Two-orbital bosons with pair exchange on the cross-linked ladder at filling 1/2

Each site of the infinite cross-linked ladder (two legs, with both diagonals in every square) holds any number of bosons a and b, with n = n_a + n_b. A site has 2 leg bonds, 1 rung bond and 2 diagonal bonds.
H = −Σ_leg K_ij − Σ_rung K_ij − Σ_diagonal K_ij + Σ u_i, with K_ij = a_i†a_j + b_i†b_j + h.c. and u = 22n(n − 1) − 2(a†² + b†²)(a² + b²).
Bound e, the lowest energy per site at mean density ⟨n⟩ = 1/2.

Bounds and percentage ranges are rounded outwards (lower ends down, upper ends up). Gaps and other percentages come from the printed numbers.

Anderson's bound writes H as a sum of overlapping cluster Hamiltonians h, each at least its lowest level. Single bonds need no chemical potential here. Each h conserves N = Σ n, so small N can be diagonalized (levels at or near the minimum are rounded down, to certified floors). For the tail of large N, h is bounded by a sum of one-site floors, since ±K_ij ≤ n_i + n_j, and (a†² + b†²)(a² + b²) ≤ n² gives u ≥ −22n + 20n².
A leg bond has h = −K₁₂ + 0.2(u₁ + u₂). On |b, b⟩, |a, b⟩, |a, a⟩, |b², 0⟩, |ab, 0⟩, |a², 0⟩ (symmetrized) it is [0, 0, 0, −2, 0, 0; 0, 0, 0, 0, −2, 0; 0, 0, 0, 0, 0, −2; −2, 0, 0, 8, 0, −0.8; 0, −2, 0, 0, 8.8, 0; 0, 0, −2, −0.8, 0, 8]. For N = 0…2 the lowest levels are 0, −1.0001, −0.518. For whole n the floor is 4n² − 5.4n ≥ 8n − 10.8 on each end, so h ≥ 8N − 21.6, which is at least 2.4 from N = 3 on.
A rung bond has the same h as a leg bond.
A diagonal bond has the same h as a leg bond.
So e ≥ −1.0001 + 1/2 × (−1.0001) − 1.0001 ≥ −2.501.

For the star of bonds around a site, let h be 0.52u + 0.47n at the centre, plus the mean of 0.19u + 0.19n − K over its 2 leg neighbours, plus 0.1u + 0.09n − 0.5K for its rung neighbour, plus the mean of 0.19u + 0.19n − K over its 2 diagonal neighbours. For N = 0…7 the lowest levels are 0, −0.852, −1.152, −1.2244, −1.117, −0.787, 0.139, 3.271. For whole n the floor is 10.4n² − 13.47n ≥ 3n − 6.07 on the centre, 1.9n² − 2.495n ≥ 3n − 3.595 on each of 2 tips, 2n² − 2.61n ≥ 3n − 3.61 on one tip and 1.9n² − 2.495n ≥ 3n − 3.595 on each of 2 tips, so h ≥ 3N − 24.06, which is at least −0.06 from N = 8 on. The stars add up to H with u replaced by u + 0.94n, so e ≥ −0.47 − 1.2244 ≥ −1.695.

Trial states bound e from above. The best Gutzwiller product of one-site states that was found has probabilities P(0), P(1), … ≈ 0.504, 0.492, 0.004, <0.001, … with a condensate amplitude of 0.56. From its unrounded amplitudes, on-site energy 0.1665 and hopping −1.5807 give e ≤ −1.414. Products of clusters of 2 sites, holding 1/2 of the diagonal bonds, give −1.429. Matrix-product states of bond dimension 2, 4, 8 and 12 give −1.527, −1.557, −1.562 and −1.562.

In the table, a cluster's bonds first have equal weights within a class, each with its share of its ends. Then each u, n and bond gets its own weight. The chemical potential is optimized for every entry. Sectors up to the listed N (lower for a row's smaller clusters) are certified one by one, on symmetric states, which hold the lowest level by Perron–Frobenius. A star's rim is the bonds among its tips. A 4-clique is four mutually bonded sites, and also counts as two triangles on one bond. Gaps from the reweighted bounds to −1.562 are relative to T = 1.72, the size of the hopping energy in the matrix-product state.
clusters | sites | N ≤ | states in the largest sector | e ≥ (equal) | e ≥ (reweighted) | gap | seconds
bonds | 2, 2, 2 | 18 | 670 | −2.501 | −2.501 | 55% | 1
pairs of adjacent bonds of one class + rung bonds | 3, 3, 2 | 5 | 136 | −2.038 | −2.016 | 26% | 0.3
triangles | 3 | 5 | 252 | −1.875 | −1.875 | 18% | 0.2
4-cliques | 4 | 6 | 444 | −1.870 | −1.870 | 18% | 0.1
two triangles on one bond | 4, 4, 4 | 6 | 952 | −1.871 | −1.870 | 18% | 0.8
stars | 6 | 9 | 53040 | −1.695 | −1.695 | 7.7% | 17
stars with their rims | 6 | 9 | 42440 | −1.704 | −1.691 | 7.5% | 10

Once averaged over the lattice's symmetries, a state has the same ⟨n⟩, ⟨u⟩ and ⟨K⟩ throughout each class, and reweighting exploits that. The optimum of the equally weighted stars with their rims has these uncertified averages:
part | averages | its best share of the class's u or K
α: 2 sites of degree 5 | ⟨n⟩ = 0.50, ⟨u⟩ = 0.169 | 0.61
β: 4 sites of degree 3 | ⟨n⟩ = 0.50, ⟨u⟩ = 0.157 | 0.39
4 leg bonds α–β | ⟨K⟩ = 0.74 | 1.00
1 rung bond α–α | ⟨K⟩ = 0.71 | 0.95
4 diagonal bonds α–β | ⟨K⟩ = 0.74 | 1.00
2 rung bonds β–β | ⟨K⟩ = 0.78 | 0.05
After reweighting, ⟨u⟩ = 0.166 on sites, ⟨K⟩ = 0.74 on leg bonds, ⟨K⟩ = 0.74 on rung bonds and ⟨K⟩ = 0.74 on diagonal bonds. Leaving the weights of n, of u or of the bonds unoptimized gives −1.691, −1.698 or −1.704. With all weights free, also making equivalent sites agree on every P(n) up to n = 4 adds nothing visible. At the reweighted optimum (−1.691) the 6-site cluster has N = 3, and P(n) ≈ 0.505, 0.491, 0.004, <0.001, … on a site of degree 5, against 0.504, 0.492, 0.004, <0.001, … in the matrix-product state. Thus −1.691 ≤ e ≤ −1.562, and the Gutzwiller bound is too high by 8.6% to 17% of T.

With the hopping scaled by s, using reweighted 4-cliques:
s | e ≥ | Gutzwiller e ≤
1/4 | −0.435 | −0.322
1/2 | −0.894 | −0.665
3/4 | −1.373 | −1.029
5/4 | −2.382 | −1.819
3/2 | −2.907 | −2.244
2 | −3.989 | −3.147
As e is concave in s, the true hopping energy at s = 1 is at least (−3.989 + 1.562)/1 = −2.427 and at most (−1.562 + 0.435)/0.75 < −1.502.